Moment bounds for two spin-3/2 ions joined by a ligand at 90°

The cluster has eight orbitals and 10 electrons, with model parameters in eV:
- ions A and B: orbitals d₁, d₂ and d₃ at ε = −15; U = 8, J = 1
- ligand L: orbitals x and y at ε = −6; U = 4, J = 1.2
Each atom has Σ εᵢnᵢ + U Σ nᵢ↑nᵢ↓, plus Kanamori's (U − 5J/2)nᵢnⱼ − 2J Sᵢ·Sⱼ + J(c†ᵢ↑c†ᵢ↓cⱼ↓cⱼ↑ + h.c.) for each pair of its orbitals. The hopping −t Σσ (c†ᵢσ cⱼσ + h.c.) has t = 0.42 for A(d₁)–L(x), A(d₁)–L(y) and B(d₁)–L(y); t = −0.42 for B(d₁)–L(x).

E(S) is this finite model's lowest energy with total spin S, measured from −72 eV, the rounded minimum without hopping. Do high-degree operators on single atoms or bilinears between atoms give the better lower bound?

Bounds are rounded outwards (lower ones down, upper ones up). Gaps and percentages come from the printed numbers, and those marked ≤ are rounded up.

Writing n(s) for n electrons with spin s, the interacting atoms have these lowest energies at and near their fillings:
- A and B: 2(0) at −23; 2(1) at −25; 3(1/2) at −27; 3(3/2) at −30; 4(0) at −23; 4(1) at −25
- L: 2(0) at −9.2; 2(1) at −11.6; 3(1/2) at −12; 4(0) at −12

Without hopping, a lowest state has 3(3/2) on A, 4(0) on L and 3(3/2) on B, at −30 − 12 − 30. With it, numerical eigenvectors give E(0) ≤ −0.1388, E(1) ≤ −0.13892, E(2) ≤ −0.13900 and E(3) ≤ −0.13911. For certified lower bounds we minimize ⟨H⟩ over symmetric moments that make ⟨X†Y⟩ positive semidefinite for X and Y in one list for the whole cluster, in a state annihilated by Σnᵢ − 10, by the total Sᶻ − S and S⁺, and by operators that lead to an impossible sector. The list always has 1, c, c† and the bilinears within each atom.

One route adds the bilinears between atoms, which gives the D, Q and G conditions. The other makes each interacting atom's density matrix positive, and adds the spin-½ parts of its cubic operators c†cc and quintic ones c†c†ccc, with adjoints, in which just one orbital, a hopping one, appears an odd number of times. For example, with A's orbitals numbered in order, the commutator of c₁↑ with that atom's energy is −15c₁↑ + 8n₁↓c₁↑ + 5n₂↑c₁↑ + 6n₂↓c₁↑ − S⁻₂c₁↓ + c†₁↓c₂↓c₂↑ + 5n₃↑c₁↑ + 6n₃↓c₁↑ − S⁻₃c₁↓ + c†₁↓c₃↓c₃↑. Spin dressing adds Sᶻc↑ + S⁻c↓, with an ion's spin and another atom's hopping electron.

constraints | moments for each S | seconds | E(1) ≥ | E(2) ≥ | E(3) ≥ | gap/|E(1)|
atomic density matrices | 249, 249, 249 | 0.9 | −0.1412 | −0.1412 | −0.13919 | 1.6%
those + cubic | 489, 489, 489 | 2.6 | −0.1403 | −0.13975 | −0.13912 | 0.99%
those + cubic + quintic | 1769, 1769, 1769 | 68 | −0.1403 | −0.13972 | −0.13912 | 0.99%
DQG | 364, 364, 364 | 1.3 | −0.13899 | −0.13901 | −0.13912 | 0.050%
DQG + atomic density matrices | 447, 447, 447 | 3.1 | −0.13899 | −0.13901 | −0.13912 | 0.050%
both routes | 1887, 1887, 1887 | 95 | −0.13899 | −0.13901 | −0.13912 | 0.050%
both + spin dressing | 2343, 2343, 2343 | 162 | −0.13894 | −0.13901 | −0.13912 | ≤0.02%

For the triplet, which hopping takes down to −0.139 eV, DQG ends within 0.07 meV, while the atomic route leaves 1.38 meV. These are some uncertified optimal moments for S = 1, each rounded on its own, where a hop is Σσ (c†c + h.c.).

mean of | first row | with cubic | DQG | last row | trial state, symmetrized
electrons in A(d₁) | 1.000 | 1.006 | 1.014 | 1.013 | 1.013
electrons in A(d₂) | 1.007 | 1.004 | 1.000 | 1.000 | 1.000
electrons in L(x) | 1.986 | 1.986 | 1.986 | 1.987 | 1.987
electrons in L(y) | 1.986 | 1.986 | 1.986 | 1.987 | 1.987
electrons in B(d₁) | 1.000 | 1.006 | 1.014 | 1.013 | 1.013
electrons in B(d₂) | 1.007 | 1.004 | 1.000 | 1.000 | 1.000
spin squared on A | 3.725 | 3.726 | 3.726 | 3.727 | 3.727
spin squared on B | 3.725 | 3.726 | 3.726 | 3.727 | 3.727
hop A(d₁)–L(x) | 0.168 | 0.166 | 0.163 | 0.163 | 0.163
hop A(d₁)–L(y) | 0.168 | 0.166 | 0.163 | 0.163 | 0.163
hop L(x)–B(d₁) | −0.168 | −0.166 | −0.163 | −0.163 | −0.163
hop L(y)–B(d₁) | 0.168 | 0.166 | 0.163 | 0.163 | 0.163
spin product of A and B | −2.724 | −2.724 | −2.725 | −2.725 | −2.725

Scaling every hopping changes the comparison as follows, leaving out S = 3 (within 1 meV throughout).

S | factor | E(S) ≤ | with cubic | gap | DQG | gap
1 | 0.25 | −0.008811 | −0.008817 | ≤0.07% | −0.008814 | ≤0.04%
1 | 0.5 | −0.035139 | −0.035226 | 0.25% | −0.035147 | ≤0.03%
1 | 2 | −0.53251 | −0.5507 | 3.4% | −0.53327 | 0.14%
1 | 4 | −1.8710 | −2.059 | 10% | −1.8774 | 0.34%
2 | 0.25 | −0.008811 | −0.008815 | 0.045% | −0.008813 | ≤0.03%
2 | 0.5 | −0.035144 | −0.035195 | 0.15% | −0.035146 | ≤0.01%
2 | 2 | −0.53346 | −0.5434 | 1.9% | −0.53347 | ≤0.01%
2 | 4 | −1.87891 | −1.980 | 5.4% | −1.87893 | ≤0.01%